Be₃He¹³⁺ as an irregular planar cluster: a two-sided bound from Temple's inequality, with the next level bounded by Sturmians

An electron moves around these fixed nuclei, with positions (x, y, z) in bohr:
  1: charge 2 at (0.18, 0.42, 0)
  2: charge 4 at (−0.37, 0.14, 0)
  3: charge 4 at (−0.05, −0.16, 0)
  4: charge 4 at (0.4, −0.04, 0)
E is the ground-state energy. In atomic units, without the constant repulsion between the nuclei, H = −∇²/2 + V, where V is the sum over the nuclei of −(charge)/(distance from the nucleus). Write Δ for ∇².
A variational calculation with many Gaussians gives E ≈ −30.175 (computed). It guides the search, but the proof does not rely on it. The task is to bound E from both sides, without a basis set. Proved bounds are rounded outwards at each step, and the window comes from the printed bounds.

Let E₁ be the next level among states that are even in z, as the lowest one is. On these states (H − E)(H − E₁) ≥ 0, as no level lies between. For a trial state with mean ⟨H⟩ < E₁ and variance σ² = ⟨H²⟩ − ⟨H⟩², that gives
  ⟨H⟩ − σ²/(E₁ − ⟨H⟩) ≤ E ≤ ⟨H⟩ (Temple's inequality).
E₁ may be replaced by a proved lower bound that is still above ⟨H⟩, but not by a variational estimate, which is too high. So first bound E₁ from below.

Let T = (k² − ∇²)/2. By the Birman–Schwinger principle, H has as many levels below −k²/2 as −kT⁻¹V has eigenvalues above k. For one nucleus of charge Z, that operator's eigenvalues are Z/n, and its eigenfunctions are the Sturmians of shell n, which are hydrogen-like orbitals that all have the exponent k. Keep the shells n ≤ N on each nucleus, and raise its other eigenvalues to Z/(N + 1). In the inner product ⟨f|T|g⟩, that gives
  −kT⁻¹V ≤ C + F,
where the number C is the sum of Z/(N + 1) over the nuclei, and F is the sum of Z(1/n − 1/(N + 1)) times the projection on each shell that is kept. F has finite rank, so its eigenvalues are those of a small matrix of the Sturmians' overlaps. These are polynomials times exponentials, such as (1 + kR) exp(−kR) for two 1s Sturmians a distance R apart. If C plus F's second largest eigenvalue on these states is at most k, then E₁ ≥ −k²/2. Here are the smallest such k, rounded up, as shells are added:
  N | size of the matrix | C | k | F's two largest eigenvalues | −k²/2, rounded down
  1 | 4 | 7.000 | 8.99 | 2.260, 1.989 | −40.5
  2 | 16 | 4.667 | 7.46 | 3.623, 2.792 | −27.9
  3 | 40 | 3.500 | 6.99 | 4.767, 3.483 | −24.5
At k = 6.99, the condition was verified in interval arithmetic, which proves E₁ ≥ −24.5.

Terms that are alike share a coefficient, and are written as sums:
  Σ is over all the nuclei
  Σ_A is over nucleus 1
  Σ_B is over nucleus 2
  Σ_C is over nucleus 3
  Σ_K is over the pair (2, 3), 0.44 apart
  Σ_L is over the pair (3, 4), 0.47 apart
  Σ_M is over the pair (1, 4), 0.51 apart
  Σ_N is over the pair (1, 2), 0.62 apart
  Σ_O is over the pair (1, 3), 0.62 apart
  Σ_U is over the triple (1, 2, 3)
Inside a sum, a, b and d are the electron's distances from the first, second and third nucleus. So |∇a| = 1 and Δa = 2/a, and c = ∇a·∇b is the cosine of the angle between the directions to the two nuclei. Also r² = x² + y² + z².

Now take ψ = P, with P a combination of Slater-like functions, so that Hψ = VP − ΔP/2. The variance is the mean square of Hψ/ψ − ⟨H⟩, the deviation of the local energy. The tables of regions show where that is large, but do not steer the search. Each round scans a fixed list of functions, with exponents and constants sized from the variational calculation, skipping any that are nearly combinations of those in use. Of the candidates that do not raise ⟨H⟩ too far, it keeps the one that gives the least σ². The others shown are sampled afterwards, favouring a low σ² or ⟨H⟩ but leaving out near-ties with the one kept. These rounds are only computed, and the last state is then treated rigorously.

Using the computed E, draw an exponent at random near 0.9√(−2E), and round it. Start with equal orbitals on all the nuclei, P = Σ(exp(−6.9a)).
Then ⟨H⟩ ≈ −26.58 and σ² ≈ 360. Temple's correction is about 360/2.1 ≈ 170.

Round 1. The variance comes from these regions:
  region | probability | share of σ² | mean deviation there
  within 0.2 of nucleus 1 | 11% | 53% | 23
  within 0.2 of nucleus 2 | 11% | 13% | 6
  within 0.2 of nucleus 3 | 13% | 11% | within ±0.5
  within 0.2 of nucleus 4 | 11% | 12% | 5
  in between | 52% | 11% | −7
  over 0.5 from every nucleus | 2% | under 0.5% | −4.5
Some of the candidates have these Laplacians:
  f = exp(−6.9√(0.2 + r²)), Δf = (47.61r²/(0.2 + r²) + 6.9r²/((0.2 + r²)√(0.2 + r²)) − 20.7/√(0.2 + r²)) exp(−6.9√(0.2 + r²)).
  f = Σ_K((a² − b²) exp(−10a)), Δf = Σ_K((−60a + 20b²/a + 100a² − 100b² + 40bc) exp(−10a)).
  f = Σ_O((b² − a²) exp(−20b)), Δf = Σ_O((40a²/b − 120b − 400a² + 80ac + 400b²) exp(−20b)).
  f = Σ_O((a + b)² exp(−3.45a − 3.45b)), Δf = Σ_O((4(a + b)/a − 6.9(a + b)²/a + 4(a + b)/b − 6.9(a + b)²/b + 4(1 + c) − 27.6(1 + c)(a + b) + 23.805(1 + c)(a + b)²) exp(−3.45a − 3.45b)).
With the coefficients that minimize σ² for each of the 90 candidates, the results include:
  function | its coefficient | ⟨H⟩ | σ²
  exp(−6.9√(0.2 + r²)) | 33 | −29.56 | 33.9
  Σ_K((a² − b²) exp(−10a)) | 1.8 | −26.83 | 334
  Σ_O((b² − a²) exp(−20b)) | 0.51 | −26.64 | 332
  Σ_O((a + b)² exp(−3.45a − 3.45b)) | 19 | −27.20 | 49.6
  Σ_U(exp(−2.3a − 2.3b − 2.3d)) | 27 | −28.41 | 39.0
Keep exp(−6.9√(0.2 + r²)). Rounded, P = Σ(exp(−6.9a)) + 30 exp(−6.9√(0.2 + r²)).
Then ⟨H⟩ ≈ −29.6 and σ² ≈ 34. Temple's correction is about 34/5.1 ≈ 6.7.

Round 2. The variance comes from these regions:
  region | probability | share of σ² | mean deviation there
  within 0.2 of nucleus 1 | 5% | 51% | 10
  within 0.2 of nucleus 2 | 6% | 5% | −4
  within 0.2 of nucleus 3 | 14% | 27% | −5
  within 0.2 of nucleus 4 | 6% | 5% | −5
  in between | 65% | 11% | 1.0
  over 0.5 from every nucleus | 4% | 1% | 2.3
Some of the candidates have these Laplacians:
  f = Σ_L((a + b) exp(−3.45a − 3.45b)), Δf = Σ_L((2/a − 6.9(a + b)/a + 2/b − 6.9(a + b)/b − 13.8(1 + c) + 23.805(1 + c)(a + b)) exp(−3.45a − 3.45b)).
  f = Σ_K(a² exp(−6.9b)), Δf = Σ_K((6 − 13.8a²/b + 47.61a² − 27.6ac) exp(−6.9b)).
  f = Σ_O((a − b) exp(−6.9a)), Δf = Σ_O((2/a − 13.8(a − b)/a − 2/b + 13.8(c − 1) + 47.61(a − b)) exp(−6.9a)).
  f = Σ_K((b − a) exp(−6.9b)), Δf = Σ_K((−2/a + 2/b − 13.8(b − a)/b + 13.8(c − 1) + 47.61(b − a)) exp(−6.9b)).
  f = Σ_M(exp(−6.9a)/(1 + b)), Δf = Σ_M((−13.8/(a(1 + b)) + 47.61/(1 + b) − 2/(b(1 + b)²) + 13.8c/(1 + b)² + 2/(1 + b)³) exp(−6.9a)).
With the coefficients that minimize σ² for each of the 89 candidates, the results include:
  function | its coefficient | ⟨H⟩ | σ²
  Σ_L((a + b) exp(−3.45a − 3.45b)) | 8.1 | −29.48 | 29.3
  Σ_K(a² exp(−6.9b)) | 4.8 | −29.56 | 26.3
  Σ_O((a − b) exp(−6.9a)) | 1.1 | −29.92 | 13.0
  Σ_K((b − a) exp(−6.9b)) | −2.7 | −29.63 | 21.9
  Σ_U((a + b + d) exp(−2.3a − 2.3b − 2.3d)) | 6.3 | −29.24 | 31.3
  Σ_M(exp(−6.9a)/(1 + b)) | −1.2 | −29.97 | 13.5
Keep Σ_O((a − b) exp(−6.9a)). Rounded, P = Σ(exp(−6.9a)) + 20 exp(−6.9√(0.2 + r²)) + Σ_O((a − b) exp(−6.9a)).
Then ⟨H⟩ ≈ −29.9 and σ² ≈ 13. Temple's correction is about 13/5.4 ≈ 2.4.

Round 3. The variance comes from these regions:
  region | probability | share of σ² | mean deviation there
  within 0.2 of nucleus 1 | 3% | 8% | 5
  within 0.2 of nucleus 2 | 7% | 19% | −2
  within 0.2 of nucleus 3 | 15% | 28% | −3.6
  within 0.2 of nucleus 4 | 7% | 19% | −2
  in between | 64% | 24% | 0.8
  over 0.5 from every nucleus | 4% | 2% | 2.3
Some of the candidates have these Laplacians:
  f = z² exp(−10√(0.1 + r²)), Δf = (2 + 100r²z²/(0.1 + r²) + 10r²z²/((0.1 + r²)√(0.1 + r²)) − 70z²/√(0.1 + r²)) exp(−10√(0.1 + r²)).
  f = Σ_B(a² exp(−10a)), Δf = Σ_B((6 − 60a + 100a²) exp(−10a)).
  f = Σ_K(exp(−3.45a − 6.9b)), Δf = Σ_K((−6.9/a − 13.8/b + 11.9025(5 + 4c)) exp(−3.45a − 6.9b)).
  f = Σ_K(exp(−6.9b)/(0.3 + a)), Δf = Σ_K((−13.8/(b(0.3 + a)) + 47.61/(0.3 + a) − 2/(a(0.3 + a)²) + 13.8c/(0.3 + a)² + 2/(0.3 + a)³) exp(−6.9b)).
  f = Σ_O(exp(−6.9b)/(1 + a)), Δf = Σ_O((−13.8/(b(1 + a)) + 47.61/(1 + a) − 2/(a(1 + a)²) + 13.8c/(1 + a)² + 2/(1 + a)³) exp(−6.9b)).
With the coefficients that minimize σ² for each of the 88 candidates, the results include:
  function | its coefficient | ⟨H⟩ | σ²
  z² exp(−10√(0.1 + r²)) | −72 | −29.97 | 11.4
  Σ_B(a² exp(−10a)) | 8.1 | −29.91 | 12.2
  Σ_K(exp(−3.45a − 6.9b)) | 2.9 | −30.00 | 7.54
  Σ_K(exp(−6.9b)/(0.3 + a)) | 0.63 | −29.99 | 7.32
  Σ_O(exp(−6.9b)/(1 + a)) | 1.2 | −29.97 | 8.20
  Σ_M(exp(−6.9a)/(1 + b)) | −0.51 | −29.96 | 12.6
Keep Σ_K(exp(−6.9b)/(0.3 + a)). Rounded, P = Σ(exp(−6.9a)) + 26 exp(−6.9√(0.2 + r²)) + Σ_O((a − b) exp(−6.9a)) + 0.6 Σ_K(exp(−6.9b)/(0.3 + a)).
Then ⟨H⟩ ≈ −30.0 and σ² ≈ 7.4. Temple's correction is about 7.4/5.5 ≈ 1.3.

Round 4. The variance comes from these regions:
  region | probability | share of σ² | mean deviation there
  within 0.2 of nucleus 1 | 2% | 5% | 3.3
  within 0.2 of nucleus 2 | 6% | 19% | −3.6
  within 0.2 of nucleus 3 | 19% | 11% | −1.0
  within 0.2 of nucleus 4 | 6% | 22% | −4
  in between | 63% | 40% | 0.7
  over 0.5 from every nucleus | 4% | 3% | 2.2
Some of the candidates have these Laplacians:
  f = r² exp(−6.9√(0.2 + r²)), Δf = (6 + 47.61r⁴/(0.2 + r²) + 6.9r⁴/((0.2 + r²)√(0.2 + r²)) − 48.3r²/√(0.2 + r²)) exp(−6.9√(0.2 + r²)).
  f = Σ_N((a − b) exp(−6.9a)), Δf = Σ_N((2/a − 13.8(a − b)/a − 2/b + 13.8(c − 1) + 47.61(a − b)) exp(−6.9a)).
  f = y exp(−6.9√(0.1 + r²))/(0.1 + r²), Δf = (−34.5y/((0.1 + r²)√(0.1 + r²)) − 10y/(0.1 + r²)² + 47.61r²y/(0.1 + r²)² + 34.5r²y/((0.1 + r²)²√(0.1 + r²)) + 8r²y/(0.1 + r²)³) exp(−6.9√(0.1 + r²)).
  f = x² exp(−10√(0.1 + r²)), Δf = (2 + 100r²x²/(0.1 + r²) + 10r²x²/((0.1 + r²)√(0.1 + r²)) − 70x²/√(0.1 + r²)) exp(−10√(0.1 + r²)).
With the coefficients that minimize σ² for each of the 87 candidates, the results include:
  function | its coefficient | ⟨H⟩ | σ²
  r² exp(−6.9√(0.2 + r²)) | no gain (meaning under about 1%)
  Σ_N((a − b) exp(−6.9a)) | no gain
  y exp(−6.9√(0.1 + r²))/(0.1 + r²) | −1.2 | −30.02 | 5.83
  x² exp(−10√(0.1 + r²)) | 140 | −30.07 | 4.45
  Σ_K((a² − b²) exp(−10a)) | 0.66 | −30.00 | 6.94
Keep x² exp(−10√(0.1 + r²)). Rounded, P = Σ(exp(−6.9a)) + 23 exp(−6.9√(0.2 + r²)) + Σ_O((a − b) exp(−6.9a)) + 0.5 Σ_K(exp(−6.9b)/(0.3 + a)) + 140x² exp(−10√(0.1 + r²)).
Then ⟨H⟩ ≈ −30.06 and σ² ≈ 4.6. Temple's correction is about 4.6/5.6 ≈ 0.82.

Round 5. The variance comes from these regions:
  region | probability | share of σ² | mean deviation there
  within 0.2 of nucleus 1 | 2% | 8% | 3.4
  within 0.2 of nucleus 2 | 7% | 13% | −1.9
  within 0.2 of nucleus 3 | 17% | 37% | −2.1
  within 0.2 of nucleus 4 | 7% | 14% | −2.1
  in between | 63% | 25% | 0.8
  over 0.5 from every nucleus | 4% | 3% | 1.8
Some of the candidates have these Laplacians:
  f = Σ_L((b − a) exp(−6.9b)), Δf = Σ_L((−2/a + 2/b − 13.8(b − a)/b + 13.8(c − 1) + 47.61(b − a)) exp(−6.9b)).
  f = Σ_L(exp(−3.45a − 3.45b)/(a + b)), Δf = Σ_L((−6.9/(a(a + b)) − 6.9/(b(a + b)) + 23.805(1 + c)/(a + b) − 2/(a(a + b)²) − 2/(b(a + b)²) + 13.8(1 + c)/(a + b)² + 4(1 + c)/(a + b)³) exp(−3.45a − 3.45b)).
  f = Σ_C(a exp(−10a)), Δf = Σ_C((2/a − 40 + 100a) exp(−10a)).
  f = Σ_L((a² − b²) exp(−10a)), Δf = Σ_L((−60a + 20b²/a + 100a² − 100b² + 40bc) exp(−10a)).
  f = Σ_A(a² exp(−10a)), Δf = Σ_A((6 − 60a + 100a²) exp(−10a)).
  f = Σ_K(exp(−6.9a − 3.45b)), Δf = Σ_K((−13.8/a − 6.9/b + 11.9025(5 + 4c)) exp(−6.9a − 3.45b)).
With the coefficients that minimize σ² for each of the 86 candidates, the results include:
  function | its coefficient | ⟨H⟩ | σ²
  Σ_L((b − a) exp(−6.9b)) | 0.13 | −30.075 | 4.40
  Σ_L(exp(−3.45a − 3.45b)/(a + b)) | 0.48 | −30.103 | 3.49
  Σ_C(a exp(−10a)) | 2.5 | −30.115 | 3.07
  Σ_L((a² − b²) exp(−10a)) | 2.6 | −30.124 | 2.81
  Σ_A(a² exp(−10a)) | no gain
  Σ_K(exp(−6.9a − 3.45b)) | 0.45 | −30.078 | 4.35
Keep Σ_L((a² − b²) exp(−10a)). Rounded, P = Σ(exp(−6.9a)) + 20 exp(−6.9√(0.2 + r²)) + 1.1 Σ_O((a − b) exp(−6.9a)) + 1.1 Σ_K(exp(−6.9b)/(0.3 + a)) + 150x² exp(−10√(0.1 + r²)) + 2.6 Σ_L((a² − b²) exp(−10a)).
Then ⟨H⟩ ≈ −30.13 and σ² ≈ 2.8. Temple's correction is about 2.8/5.6 ≈ 0.50.
In one more round, the best candidate cuts σ² by less than 13%, so stop here.

For the last state kept, integration with interval arithmetic on boxes, with separate bounds at the nuclei and far away, gives −30.140 ≤ ⟨H⟩ ≤ −30.111 and σ² ≤ 2.86. Temple's correction is at most 2.86/5.61 ≤ 0.510, which proves −30.650 ≤ E ≤ −30.111, a window of 0.54.